The critical coupling of a well with an algebraic tail in two dimensions

(a) A particle in two dimensions has H = p² − λv, with ħ = 1, v = y²(3/2 − y) and y = 1/(1 + r²). Enclose the coupling λ₁ above which it has a negative level with angular momentum ℓ = 3.
(b) As in (a), with v = y²(2 − y).
(c) As in (a), with v = y²(3 − y).

Bounds are rounded outwards (lower ones down, upper ones up). Gaps and percentages come from the rounded numbers as printed.

(a) Writing ψ = r³e^(3iθ)f(r) makes f a radial function in 8 dimensions, with ∇²f = f″ + 7f′/r and weight r⁷. Below, f, g, h and both sides of the rule for −∇² carry an unwritten factor y³, which gives the zero-energy decay. Let G invert f ↦ −∇²f; here −∇² takes yⁿ to (4n + 12)[(n + 4)yⁿ⁺² − nyⁿ⁺¹]. Then 1/λ₁ is the top eigenvalue of the positive Birman–Schwinger operator K = Gv. The trace of K is ∫rv dr/6 = 1/12, so λ₁ ≥ 12.

For f > 0 and g = Kf, −∇²g = vf, so Barta's inequality and the Rayleigh quotient of g give inf f/g ≤ λ₁ ≤ ∫vfg/∫vg². Integrals use ∫yⁿ⁺¹/∫yⁿ = (n + 2)/(n + 6) with that factor squared and the weight, in units of ∫y².

With f = 1, vf = 3y²/2 − y³ and g = (1/480)h, where h = 13 − 6y.
  (13 − 6y)(f/g − 221/6) = 7/6 + 221y ≥ 0
  ∫vfh = 39/2 − 11 + 5/3 = 61/6
  ∫vh² = 507/2 − 403/2 + 175/3 − 6 = 313/3
So λ₁ ≥ 221/6 > 36.83 and λ₁ ≤ 480·(61/6)/(313/3) = 14640/313 < 46.78.

With f = 13 − 6y, vf = 39y²/2 − 22y³ + 6y⁴ and g = (1/480)h, where h = 155 − 120y + 24y².
  (155 − 120y + 24y²)(f/g − 161/4) = 5/4 + 1950y − 966y² = y(1950 − 966y) + 5/4 ≥ 0
  ∫vfh = 6045/2 − 2875 + 3365/3 − 208 + 168/11 = 71045/66
  ∫vh² = 72075/2 − 79825/2 + 58300/3 − 5080 + 7728/11 − 448/11 = 367625/33
So λ₁ ≥ 161/4 = 40.25 and λ₁ ≤ 480·(71045/66)/(367625/33) < 46.39.

So 40.25 ≤ λ₁ ≤ 46.39, a gap of 13% of λ₁ itself. Numerically (uncertified) λ₁ ≈ 46.184. On the same scale the lower bounds 12.00, 36.83 and 40.25 miss it by 74%, 20% and 13%, and the upper bounds 46.78 and 46.39 by 1.3% and 0.45%.

(b) The trace of K is ∫rv dr/6 = 1/8, so λ₁ ≥ 8.

With f = 1, vf = 2y² − y³ and g = (1/80)h, where h = 3 − y.
  (3 − y)(f/g − 80/3) = 80y/3 ≥ 0
  ∫vfh = 6 − 5/2 + 5/18 = 34/9
  ∫vh² = 18 − 21/2 + 20/9 − 1/6 = 86/9
So λ₁ ≥ 80/3 > 26.666 and λ₁ ≤ 80·(34/9)/(86/9) = 1360/43 < 31.628.

With f = 3 − y, vf = 6y² − 5y³ + y⁴ and g = (1/360)h, where h = 38 − 21y + 3y².
  (38 − 21y + 3y²)(f/g − 85/3) = 10/3 + 235y − 85y² = y(235 − 85y) + 10/3 ≥ 0
  ∫vfh = 228 − 158 + 805/18 − 6 + 7/22 = 10795/99
  ∫vh² = 2888 − 2318 + 815 − 307/2 + 168/11 − 7/11 = 27415/22
So λ₁ ≥ 85/3 > 28.333 and λ₁ ≤ 360·(10795/99)/(27415/22) = 172720/5483 < 31.502.

With f = 38 − 21y + 3y², vf = 76y² − 80y³ + 27y⁴ − 3y⁵ and g = (1/56)h, where h = 72 − 50y + 12y² − y³.
  (4 − y)(18 − 8y + y²)(f/g − 266/9) = 2716y/9 − 560y²/3 + 266y³/9 = (266/9)y(y − 60/19)² + 1204y/171 ≥ 0
  ∫vfh = 5472 − 4780 + 17140/9 − 1301/3 + 1939/33 − 49/11 + 21/143 = 2853572/1287
  ∫vh² = 10368 − 9792 + 39140/9 − 3458/3 + 6412/33 − 2044/99 + 14/11 − 5/143 = 1693313/429
So λ₁ ≥ 266/9 > 29.555 and λ₁ ≤ 56·(2853572/1287)/(1693313/429) < 31.458.

So 29.555 ≤ λ₁ ≤ 31.458, a gap of 6.1% of λ₁ itself. Numerically (uncertified) λ₁ ≈ 31.4335. On the same scale the lower bounds 8.000, 26.666, 28.333 and 29.555 miss it by 75%, 15%, 9.9% and 6.0%, and the upper bounds 31.628, 31.502 and 31.458 by 0.62%, 0.22% and 0.078%.

(c) The trace of K is ∫rv dr/6 = 5/24, so λ₁ ≥ 24/5 = 4.8.

With f = 1, vf = 3y² − y³ and g = (1/240)h, where h = 14 − 3y.
  (14 − 3y)(f/g − 120/7) = 360y/7 ≥ 0
  ∫vfh = 42 − 23/2 + 5/6 = 94/3
  ∫vh² = 588 − 224 + 185/6 − 3/2 = 1180/3
So λ₁ ≥ 120/7 > 17.14 and λ₁ ≤ 240·(94/3)/(1180/3) = 1128/59 < 19.12.

With f = 14 − 3y, vf = 42y² − 23y³ + 3y⁴ and g = (1/120)h, where h = 94 − 33y + 3y².
  (94 − 33y + 3y²)(f/g − 107/6) = 11/3 + 457y/2 − 107y²/2 = y(457/2 − 107y/2) + 11/3 ≥ 0
  ∫vfh = 3948 − 1774 + 1945/6 − 28 + 21/22 = 81547/33
  ∫vh² = 26508 − 13724 + 18605/6 − 749/2 + 525/22 − 7/11 = 1025215/66
So λ₁ ≥ 107/6 > 17.83 and λ₁ ≤ 120·(81547/33)/(1025215/66) < 19.09.

So 17.83 ≤ λ₁ ≤ 19.09, a gap of 6.6% of λ₁ itself. Numerically (uncertified) λ₁ ≈ 19.074. On the same scale the lower bounds 4.80, 17.14 and 17.83 miss it by 75%, 10% and 6.5%, and the upper bounds 19.12 and 19.09 by 0.24% and 0.084%.